Order of two Bloch levels at k = (1, 0) in a centred rectangular lattice with plane group c2mm

A particle in the infinite continuum has H = −∇² + V, with

V = C₁
C₁ = cos x cos y

The coordinates are the phases bᵢ·r of the conventional cell's reciprocal basis, so ∇² = ∂x² + 1.5∂y², with energies in units of ħ²b₁²/2m. Reciprocal vectors G = (h, j) have integer entries with h + j even, and |G|² = h² + 1.5j².

At Bloch vector k = (1, 0), sector A is even under (x, y) → (−x, y) and (x, −y). Sector B is odd under (−x, y) and (−x, −y). Bound their lowest levels, E_A and E_B, and Δ = E_B − E_A.

Bounds are rounded outwards (lower ones down, upper ones up). Percentages and bounds on Δ come from the printed numbers.

Term by term, V ≥ v = −(1×1) = −1.

Sector A has symmetrized waves of kinetic energy 1, 1.5, 5.5, …, of which four are needed.

function | kinetic energy t | mean square
f₁ = cos x | 1 | 1/2
f₂ = cos y | 1.5 | 1/2
f₃ = cos 2x cos y | 5.5 | 1/4
f₄ = cos x cos 2y | 7 | 1/4

C₁f₁ = (1/2) f₂ + (1/2) f₃
Vf₁ = 0.5 f₂ + 0.5 f₃
C₁f₂ = (1/2) f₁ + (1/2) f₄
Vf₂ = 0.5 f₁ + 0.5 f₄

So f₁ has energy θ = 1, and squared couplings (after normalization) w₂ = 0.5² = 0.25 and w₃ = 0.5²/2 = 0.125. Orthogonal to f₁ and f₂, H ≥ t + v ≥ 5.5 − 1 = 4.5. So E = 0.66 is a lower bound if the Schur complement of H − E on f₁ and f₂ is nonnegative. Each other function lowers that by at most the product of its couplings over t + v − E, which leaves 1/2 × [[a, b], [b, c]], with
a = 0.34 − 0.125/3.84 ≥ 0.3074
c = 0.84 − 0.125/5.34 ≥ 0.8165
b = 0.5
As a > 0 and ac ≥ b², E_A ≥ 0.66. From above, f₁ + u f₂ has energy (1 + u + 1.5 u²)/(1 + u²), and u = −0.62 gives E_A ≤ 0.691.

Sector B starts at t = 1, 5.5, 7, …, of which five are needed.

function | t | mean square
g₁ = sin x | 1 | 1/2
g₂ = sin 2x cos y | 5.5 | 1/4
g₃ = sin x cos 2y | 7 | 1/4
g₄ = sin 3x | 9 | 1/2
g₅ = sin 3x cos 2y | 15 | 1/4

C₁g₁ = (1/2) g₂
Vg₁ = 0.5 g₂
C₁g₂ = (1/4) g₁ + (1/4) g₃ + (1/4) g₄ + (1/4) g₅
Vg₂ = 0.25 g₁ + 0.25 g₃ + 0.25 g₄ + 0.25 g₅

Here θ = 1, and w₂ = 0.5²/2 = 0.125. Keeping g₁ and g₂, with E = 0.9721 below 7 − 1:
a = 0.0279
c = 2.26395 − 0.03125/5.0279 − 0.0625/7.0279 − 0.03125/13.0279 ≥ 2.24644
b = 0.25
As a > 0 and ac ≥ b², E_B ≥ 0.9721. From above, g₁ + u g₂ has energy (1 + 0.5 u + 2.75 u²)/(1 + 0.5 u²), and u = −0.11 gives E_B ≤ 0.9724.

So far 0.2811 ≤ Δ ≤ 0.3124, which already puts A lower. Now let P project on a sector's n functions of least kinetic energy, listed above or not. Ritz's upper bound ignores the rest. Schur's lower bound keeps the couplings to them, but lowers V to −1 among them. Aronszajn's lowers W = V + 1 ≥ 0 to WP(PWP)⁻¹PW, and also bounds the second level, which Temple's inequality needs.

sector | n | Ritz (upper) | Schur | Aronszajn | Temple | (upper − best lower)/splitting | time
A | 1 | 1.00 | 0.18 | 0.35 | −0.09 | 212% | 3 ms
A | 3 | 0.6722 | 0.6645 | 0.6650 | 0.6360 | 2.3% | 3 ms
A | 7 | 0.6657602 | 0.6657557 | 0.6657558 | 0.6656982 | 0.0014% | 3 ms
B | 1 | 1.000 | 0.964 | 0.965 | 0.965 | 11% | 3 ms
B | 3 | 0.97233 | 0.97219 | 0.97219 | 0.97207 | 0.046% | 3 ms
B | 7 | 0.97220593 | 0.97220592 | 0.97220592 | 0.97220589 | 3.3×10⁻⁶% | 3 ms

Hence 0.30644572 ≤ Δ ≤ 0.30645013, and A is lower. Among all the levels at this k (uncertified), E_A is band 1 and E_B is band 2.

First-order perturbation theory gives Δ = 0, missing the splitting. Second order gives 1 − 0.25/0.5 − 0.125/4.5 ≈ 0.4722222 for A, which is provably too low, by about 63% of |Δ|. For B it gives 1 − 0.125/4.5 ≈ 0.9722222, which is provably too high, by about 0.0053% of |Δ|.

Against E_B ≈ 0.9722059, at n = 3 the Ritz value, 0.9723287, is 0.0001228 too high and the Schur bound, 0.9721903, is 0.0000156 too low. The omitted part of the state has mean kinetic energy 9.9 and mean potential −0.03 (uncertified), where the bound assumes −1. Giving every omitted function the least of their kinetic energies, 9, makes the Schur bound 0.9721651, which multiplies its error by 2.6.